Hydrogen in a hard sphere with a field gradient

In atomic units and without spin, H = ½p² − 1/r − 0.9(2z² − x² − y²) in the continuum ball r < 2, with ψ = 0 at its wall. Enclose E, the lowest level with L_z = 2 and even parity in z. Levels are counted within that sector.

Bounds are rounded outwards (lower ones and floors down, upper ones up). Gaps come from the printed numbers.

Split off U = −0.9(2z² − x² − y²), which is at least −7.2 in the ball. The rest separates, and local energies bound its first levels:
level | orbital | at least | with U = −7.2
1 | 3d | 3.327 | −3.873
2 | 5g | 7.646 | 0.446
3 | 4d | 9.314 | 2.114
4 | 7i | 13.139 | 5.939
5 | 6g | 16.252 | 9.052

Try f = r²(2 − r)Y(2, 2), where Y(ℓ, m) are normalized spherical harmonics with Condon–Shortley signs.
  (2z² − x² − y²)Y(2, 2) = r²[−(4/7)Y(2, 2) + (2√3/7)Y(4, 2)], and ⟨r²⟩ = 112/55.
With ⟨½p²⟩ = 9/2 and ⟨1/r⟩ = 3/4, E ≤ 4.5 − 0.75 + 288/275 ≤ 4.798, and the variance is 11.17. Temple's bound E ≥ ⟨H⟩ − variance/(ρ − ⟨H⟩) needs a floor ρ under level 2 but above ⟨H⟩, and 0.446 is too low.

To raise it, replace U by sU − 7.2(1 − s), so that every level rises with s. A floor ρ for one level then stays valid at larger s. There, each negative root of (H − ρ)v = μ(H − ρ)²v in a basis gives a floor ρ + 1/μ for one of the levels below (Lehmann). With 56 polynomials, and each s chosen beforehand from their Ritz values:
s | floor used | new floors, from level 1 | seconds, given the matrices
0.45 | 9.052 for level 5 | −0.277, 3.459, 5.711, 8.809 | 0.003
0.8 | 8.809 for level 4 | 2.453, 5.747, 8.513 | 0.003
1 | 8.513 for level 3 | 3.978, 7.042 | 0.003
With ρ = 7.042 as the floor for level 2, the single function f gives about 4.7973 − 11.17/2.245, so E ≥ −0.2. Four orthogonal functions, each normalized, do better:
function | row of H | row of H² | coefficient
r²(2 − r)Y(2, 2) | 4.79727, 2.18835, −0.96550, 0 | 34.1851, 61.7513, −14.6011, −7.1659 | 50
r²(2 − r)(r − 7/5)Y(2, 2) | 2.18835, 12.05930, −0.59895, −0.74032 | 61.7513, 260.1012, −19.0946, −32.9684 | −12
r⁴(2 − r)Y(4, 2) | −0.96550, −0.59895, 8.62980, 4.36455 | −14.6011, −19.0946, 131.6759, 263.8980 | 8
r⁴(2 − r)(r − 11/7)Y(4, 2) | 0, −0.74032, 4.36455, 21.23091 | −7.1659, −32.9684, 263.8980, 978.4760 | −2
That mixture has ⟨H⟩ ≈ 10908.32248/2712 ≈ 4.02224, ⟨H²⟩ ≈ 44548.1684/2712 ≈ 16.4263 and variance 0.248, so 3.940 ≤ E ≤ 4.023.

Lehmann's lower bound is Temple's for the best mixture. Here it and Ritz's upper bound use polynomials in r, x, y and z that vanish at the wall, and Δ ≈ 3.06 is the distance to level 2.
degree | functions | Lehmann from 7.042 | Ritz | gap/Δ | seconds, given the matrices
3 | 1 | −0.2 | 4.8 | 1.6 | 0.004
4 | 2 | 3.90 | 4.19 | 0.095 | 0.004
5 | 4 | 3.94 | 4.06 | 0.039 | 0.004
6 | 6 | 3.975 | 3.992 | 0.0056 | 0.004
7 | 9 | 3.9782 | 3.9830 | 0.0016 | 0.004
9 | 16 | 3.97855 | 3.97867 | 3.9e-5 | 0.004
11 | 25 | 3.9785630 | 3.9785690 | 2.0e-6 | 0.004
13 | 36 | 3.978567995 | 3.978568075 | 2.6e-8 | 0.004
The first floor, 0.446, is below E itself.

The best function has ⟨2z² − x² − y²⟩ ≈ −0.392 (f has −1.16), and its largest weights are 0.93501 on Y(2, 2), 0.06339 on Y(4, 2), 0.00158 on Y(6, 2) and 1.7e-5 on Y(8, 2) (uncertified).

Scaling the applied field:
factor | steps in s | level 2's floor before | after | lower | upper
0.1 | 1 | 6.926 | 7.604 | 3.41348 | 3.41349
0.3 | 1 | 5.486 | 7.505 | 3.57389 | 3.57391
0.7 | 2 | 2.606 | 7.257 | 3.84020 | 3.84021
1 | 3 | 0.446 | 7.042 | 3.97856 | 3.97857
1.3 | 4 | −1.714 | 6.822 | 4.04499 | 4.04500